A particle in a convex heptagon

The vertices are A(0, 0), B(4, 0), C(5, 1), D(4, 3), E(3, 4), F(1, 3) and G(0, 2). Bound the lowest eigenvalue λ of the continuum −∇² with hard walls.

Bounds are rounded outwards (lower ones down, upper ones up), and mean energies are rounded up. Gaps and errors come from the printed bounds.

Each side has a linear function d that vanishes on it, and a point's distance from it is d/|∇d|.

side | function | length | value at (5/2, 2) | length/distance
AB | d₁ = y | 4 | 2 | 2
BC | d₂ = y + 4 − x | √2 | 7/2 | 4/7
CD | d₃ = 11 − 2x − y | √5 | 4 | 5/4
DE | d₄ = 7 − x − y | √2 | 5/2 | 4/5
EF | d₅ = x + 5 − 2y | √5 | 7/2 | 10/7
FG | d₆ = x + 2 − y | √2 | 5/2 | 4/5
GA | d₇ = x | 2 | 5/2 | 4/5

The area is S = 14.5, the perimeter P = 14.715, and the last column adds up to Q = 7.6500. As 5d₁ + d₃ + 2d₅ = 21, the inradius is R ≤ 21/(5 + √5 + 2√5) ≤ 1.794. With j = 2.4048255… the first zero of J₀, the classical inequalities for convex regions give:

name | inequality | bound
Hersch | λ ≥ (π/2R)² | 0.7666
Makai | λ ≥ (πP/4S)² | 0.6352
Faber–Krahn | λ ≥ πj²/S | 1.252
Pólya–Szegő | λ ≤ j²Q/2S | 1.526
Pólya | λ ≤ (πP/2S)² | 2.542

Next, |∇ψ|² = (7/9)(∂yψ)² + (1/27)(3∂xψ − 2∂yψ)² + (2/27)(3∂xψ + ∂yψ)². The longest chords in these directions are 4×(0, 1) (between E and (3, 0)), (6/5)×(3, −2) (between F and (23/5, 3/5)) and (11/7)×(3, 1) (between A and (33/7, 11/7)). On a chord t×v, the squared derivative along v costs at least π²/t², so λ ≥ π²(7/144 + 25/972 + 98/3267) ≥ 1.029.

Barta's bound is the infimum of −∇²φ/φ for a positive φ. With φ = d₁^0.8 d₂^0.3 d₃^0.9 d₄^0.1 d₅^0.8 d₆^0.1 d₇^0.8 that ratio is

0.16/d₁² + 0.42/d₂² + 0.45/d₃² + 0.18/d₄² + 0.8/d₅² + 0.18/d₆² + 0.16/d₇² − 0.48/(d₁d₂) + 1.44/(d₁d₃) + 0.16/(d₁d₄) + 2.56/(d₁d₅) + 0.16/(d₁d₆) − 0.54/(d₂d₃) + 1.44/(d₂d₅) + 0.12/(d₂d₆) + 0.48/(d₂d₇) − 0.54/(d₃d₄) + 0.18/(d₃d₆) + 2.88/(d₃d₇) − 0.16/(d₄d₅) + 0.16/(d₄d₇) − 0.48/(d₅d₆) − 1.28/(d₅d₇) − 0.16/(d₆d₇).

Exact Bernstein coefficients on 18 triangles show it to be at least 0.962. At (2.2, 2), where d = (2, 3.8, 4.6, 2.8, 3.2, 2.2, 2.2), it is 0.9648. This bound is below Faber–Krahn's.

Crouzeix–Raviart elements prove λ₂ ≥ 2.94, so Temple's bound is mean − variance/(2.94 − mean). The trial states are d₁d₂d₃d₄d₅d₆d₇ times a polynomial. The mean energy and variance below belong to the polynomial that is best for Temple, and Rayleigh's upper bound has its own.

degree | terms | mean | variance | Temple | Rayleigh | gap/Rayleigh | time
0 | 1 | 1.7465 | 1.706 | 0.317 | 1.7465 | 82% | 5 ms
1 | 3 | 1.563 | 1.146 | 0.730 | 1.519 | 52% | 6 ms
2 | 6 | 1.565 | 1.092 | 0.770 | 1.442 | 47% | 8 ms
4 | 15 | 1.567 | 0.971 | 0.859 | 1.398 | 39% | 10 ms
6 | 28 | 1.540 | 0.835 | 0.943 | 1.384 | 32% | 20 ms
8 | 45 | 1.518 | 0.732 | 1.003 | 1.3790 | 27% | 40 ms

Lehmann–Goerisch with 811 quintic finite-element functions gives 1.374730 ≤ λ ≤ 1.374733. Measured from the latter, Temple's error at degree 8 is about 87 times Rayleigh's. At F, with 161.6°, ψ grows as r^1.11, but these polynomials as r².